Temple's inequality for a cosine potential between two walls

(a) A particle on 0 < θ < π, with ψ = 0 at both ends, has H = −d²/dθ² + V with V = (1/4) cos θ − (1/4) cos 2θ (ħ²/2m = 1). E₀ is its lowest energy. Enclose E₀ from the mean and variance of H in simple states, with a proved bound on the next level.
(b) As in (a), with V = (1/4) cos θ − (1/2) cos 2θ.
(c) As in (a), with V = (1/4) cos θ − cos 2θ.

Bounds are rounded outwards (lower ones down, upper ones up), and energy variances are rounded up. Gaps and percentages come from the rounded numbers as printed.

(a) Writing ψ = f(θ) sin θ turns H into −∇² + V on f, where ∇²f = f″ + 2f′ cot θ, with weight sin²θ, and V gains the constant 1. With c = cos θ ∈ [−1, 1] and the constant 1 included, V = −c²/2 + c/4 + 5/4.

Let E₁ be the next level. Without V, level n is n(n + 2). Since
  V − 1/2 = −c²/2 + c/4 + 3/4 = (c + 1)(3/4 − c/2) ≥ 0
min–max gives E₁ ≥ 3 + 1/2 = 7/2.

If E₁ ≥ ρ, then (H − E₀)(H − ρ) ≥ 0, so a state of mean energy η < ρ and variance σ² gives Temple's bounds η − σ²/(ρ − η) ≤ E₀ ≤ η. Take ρ = 7/2.

For f = 1 − c/8, (H − 1)f = c³/16 − 17c²/32 − 5c/32 + 1/4. Averaging over the normalized measure, ⟨cⁿ⁺²⟩/⟨cⁿ⟩ = (n + 1)/(n + 4) and odd moments vanish, so ⟨c²⟩ = 1/4, ⟨c⁴⟩ = 1/8 and ⟨c⁶⟩ = 5/64. Then
  ‖f‖² = ⟨c²/64 − c/4 + 1⟩ = 1/256 + 1 = 257/256
  (f, (H − 1)f) = ⟨−c⁴/128 + 33c³/256 − 131c²/256 − 3c/16 + 1/4⟩ = −1/1024 − 131/1024 + 1/4 = 31/256
  ‖(H − 1)f‖² = ⟨c⁶/256 − 17c⁵/256 + 269c⁴/1024 + 101c³/512 − 247c²/1024 − 5c/64 + 1/16⟩ = 5/16384 + 269/8192 − 247/4096 + 1/16 = 579/16384
so η = 1 + (31/256)/(257/256) = 288/257 and σ² = (579/16384)/(257/256) − (31/257)² < 0.0207. Thus E₀ ≥ 288/257 − 0.0207/(7/2 − 288/257) > 1.1119.

So 1.1119 ≤ E₀ ≤ 1.1207, a gap of 0.54% of the zero-point energy (1.62). Numerically (uncertified) E₀ ≈ 1.11742. On the same scale the lower bound misses it by 0.34%, and the upper by 0.20%. Weinstein's η − σ, which is first order in σ, gives only E₀ ≥ 0.9767 for this state.

(b) With c = cos θ ∈ [−1, 1] and the constant 1 included, V = −c² + c/4 + 3/2.

Without V, level n is n(n + 2). Since
  V − 1/4 = −c² + c/4 + 5/4 = (c + 1)(5/4 − c) ≥ 0
min–max gives E₁ ≥ 3 + 1/4.

Take ρ = 13/4.

For f = 1, (H − 3/2)f = c/4 − c². Averaging over the normalized measure, ⟨cⁿ⁺²⟩/⟨cⁿ⟩ = (n + 1)/(n + 4) and odd moments vanish, so ⟨c²⟩ = 1/4 and ⟨c⁴⟩ = 1/8. Then
  (f, (H − 3/2)f) = ⟨−c² + c/4⟩ = −1/4
  ‖(H − 3/2)f‖² = ⟨c⁴ − c³/2 + c²/16⟩ = 1/8 + 1/64 = 9/64
so η = 3/2 − 1/4 = 5/4 and σ² = 9/64 − (1/4)² = 5/64. Thus E₀ ≥ 5/4 − (5/64)/(13/4 − 5/4) = 155/128 > 1.210937.

For f = 1 − c/10 + 2c²/15, (H − 1)f = −2c⁴/15 + 2c³/15 + 13c²/120 − c/10 + 7/30. With ⟨c⁶⟩ = 5/64 and ⟨c⁸⟩ = 7/128 as well,
  ‖f‖² = ⟨4c⁴/225 − 2c³/75 + 83c²/300 − c/5 + 1⟩ = 1/450 + 83/1200 + 1 = 3857/3600
  (f, (H − 1)f) = ⟨−4c⁶/225 + 7c⁵/225 − 119c⁴/900 + 131c³/1200 + 269c²/1800 − 37c/300 + 7/30⟩ = −1/720 − 119/7200 + 269/7200 + 7/30 = 91/360
  ‖(H − 1)f‖² = ⟨4c⁸/225 − 8c⁷/225 − c⁶/90 + c⁵/18 − 1111c⁴/14400 + 73c³/1800 + 109c²/1800 − 7c/150 + 49/900⟩ = 7/7200 − 1/1152 − 1111/115200 + 109/7200 + 49/900 = 6917/115200
so η = 1 + (91/360)/(3857/3600) = 681/551 and σ² = (6917/115200)/(3857/3600) − (130/551)² < 0.000378. Thus E₀ ≥ 681/551 − 0.000378/(13/4 − 681/551) > 1.235746.

So 1.235746 ≤ E₀ ≤ 1.235935, a gap of 0.0095% of the zero-point energy (1.99). Numerically (uncertified) E₀ ≈ 1.2359031. On the same scale the lower bounds 1.210937 and 1.235746 miss it by 1.3% and 0.0079%, and the upper bounds 1.250000 and 1.235935 by 0.71% and 0.0016%. Weinstein's η − σ, which is first order in σ, gives only E₀ ≥ 1.216492 for the last state.

(c) With c = cos θ ∈ [−1, 1] and the constant 1 included, V = −2c² + c/4 + 2.

Without V, level n is n(n + 2). Since
  V + 1/4 = −2c² + c/4 + 9/4 = (c + 1)(9/4 − 2c) ≥ 0
min–max gives E₁ ≥ 3 − 1/4 = 11/4.

Take ρ = 11/4.

For f = 1, (H − 2)f = c/4 − 2c². Averaging over the normalized measure, ⟨cⁿ⁺²⟩/⟨cⁿ⟩ = (n + 1)/(n + 4) and odd moments vanish, so ⟨c²⟩ = 1/4 and ⟨c⁴⟩ = 1/8. Then
  (f, (H − 2)f) = ⟨−2c² + c/4⟩ = −1/2
  ‖(H − 2)f‖² = ⟨4c⁴ − c³ + c²/16⟩ = 1/2 + 1/64 = 33/64
so η = 2 − 1/2 = 3/2 and σ² = 33/64 − (1/2)² = 17/64. Thus E₀ ≥ 3/2 − (17/64)/(11/4 − 3/2) = 103/80 = 1.2875.

For f = 1 − c/10 + 3c²/10, (H − 1)f = −3c⁴/5 + 11c³/40 + 27c²/40 − 3c/20 + 2/5. With ⟨c⁶⟩ = 5/64 and ⟨c⁸⟩ = 7/128 as well,
  ‖f‖² = ⟨9c⁴/100 − 3c³/50 + 61c²/100 − c/5 + 1⟩ = 9/800 + 61/400 + 1 = 931/800
  (f, (H − 1)f) = ⟨−9c⁶/50 + 57c⁵/400 − 17c⁴/40 + 13c³/80 + 81c²/100 − 19c/100 + 2/5⟩ = −9/640 − 17/320 + 81/400 + 2/5 = 1713/3200
  ‖(H − 1)f‖² = ⟨9c⁸/25 − 33c⁷/100 − 47c⁶/64 + 441c⁵/800 − 171c⁴/1600 + 7c³/400 + 9c²/16 − 3c/25 + 4/25⟩ = 63/3200 − 235/4096 − 171/12800 + 9/64 + 4/25 = 25557/102400
so η = 1 + (1713/3200)/(931/800) = 5437/3724 and σ² = (25557/102400)/(931/800) − (1713/3724)² < 0.00288. Thus E₀ ≥ 5437/3724 − 0.00288/(11/4 − 5437/3724) > 1.45775.

So 1.45775 ≤ E₀ ≤ 1.45999, a gap of 0.083% of the zero-point energy (2.71). Numerically (uncertified) E₀ ≈ 1.459713. On the same scale the lower bounds 1.28750 and 1.45775 miss it by 6.4% and 0.072%, and the upper bounds 1.50000 and 1.45999 by 1.5% and 0.010%. Weinstein's η − σ, which is first order in σ, gives only E₀ ≥ 1.40632 for the last state.